Ground state of 5 logarithmic charges on the interval (−1, 1) beside 3 fixed charges

5 classical unit charges move on the interval (−1, 1), with the pair energy −ln|x − x′|. Each also has the energy U(x) = −5 ln|x + 1| − ln|x| − 5 ln|x − 1|, from a charge 5 fixed at −1, a charge 1 fixed at 0 and a charge 5 fixed at 1. Find the lowest energy E₀, and how many charges lie on each side of 0.

Bounds, including the cost of any other n, are rounded outwards (lower ones down, upper ones up). Gaps come from the printed bounds.

With the order fixed, and the number n of charges left of 0, every term is convex, so the energy lies above its tangent plane and a stationary point is that sector's minimum. Following Stieltjes, let y = Π(x − x_i). The force on x_i from the other mobile charges is y″/(2y′), and must equal U′ = −5/(x + 1) − 1/x − 5/(x − 1). So (x³ − x)y″ + (22x² − 2)y′ vanishes at all 5 zeros of y, and is a multiple of y. The leading power fixes the factor as 130x + λ, with λ still free.

Moving 130xy to the left leaves a tridiagonal eigenvalue problem for λ:
1 ↦ −130x
x ↦ −108x² − 2
x² ↦ −84x³ − 6x
x³ ↦ −58x⁴ − 12x²
x⁴ ↦ −30x⁵ − 20x³
x⁵ ↦ −30x⁴
The leading minors of λ minus this matrix, by the three-term recursion, are
λ
λ² − 260
λ³ − 908λ
λ⁴ − 1916λ² + 262080
λ⁵ − 3076λ³ + 1315360λ
λ⁶ − 3976λ⁴ + 3039760λ² − 235872000

The last has 6 real roots. Each gives a y with a different n, as isolating its zeros in interval arithmetic shows, so every sector is covered. Σx and E use the unrounded zeros.
λ | Σx | zeros | n | E, at least
−54.623 | −1.821 | −0.697, −0.522, −0.349, −0.189, −0.063 | 5 | 24.9820
−30.082 | −1.003 | −0.663, −0.468, −0.275, −0.103, 0.505 | 4 | 19.6599
−9.347 | −0.312 | −0.626, −0.405, −0.184, 0.323, 0.581 | 3 | 17.236418
9.347 | 0.312 | −0.581, −0.323, 0.184, 0.405, 0.626 | 2 | 17.236418
30.082 | 1.003 | −0.505, 0.103, 0.275, 0.468, 0.663 | 1 | 19.6599
54.623 | 1.821 | 0.063, 0.189, 0.349, 0.522, 0.697 | 0 | 24.9820
Each sector attains its E, so 17.236418 ≤ E₀ ≤ 17.236419, with n = 2 or 3. Any other n costs at least 2.4 more. For n = 3, y ≈ x⁵ + 0.3116x⁴ − 0.4670x³ − 0.1261x² + 0.04098x + 0.008768.

Cluster bounds, for comparison. Averaging over all subsets of m charges, E is 20/(m(m − 1)) times the mean energy of a subset in the weaker field tU, with t = (m − 1)/4. The same equation gives a subset's minimum. The last column is the gap per pair, relative to the unit coupling.
m | t | best positions | minimum | factor | lower bound | gap
2 | 1/4 | −0.48, 0.48 | 1.06252 | 10 | 10.625 | 66%
3 | 1/2 | −0.585, −0.211, 0.5 | 4.51589 | 10/3 | 15.052 | 22%
4 | 3/4 | −0.583, −0.281, 0.281, 0.583 | 9.55515 | 5/3 | 15.925 | 13%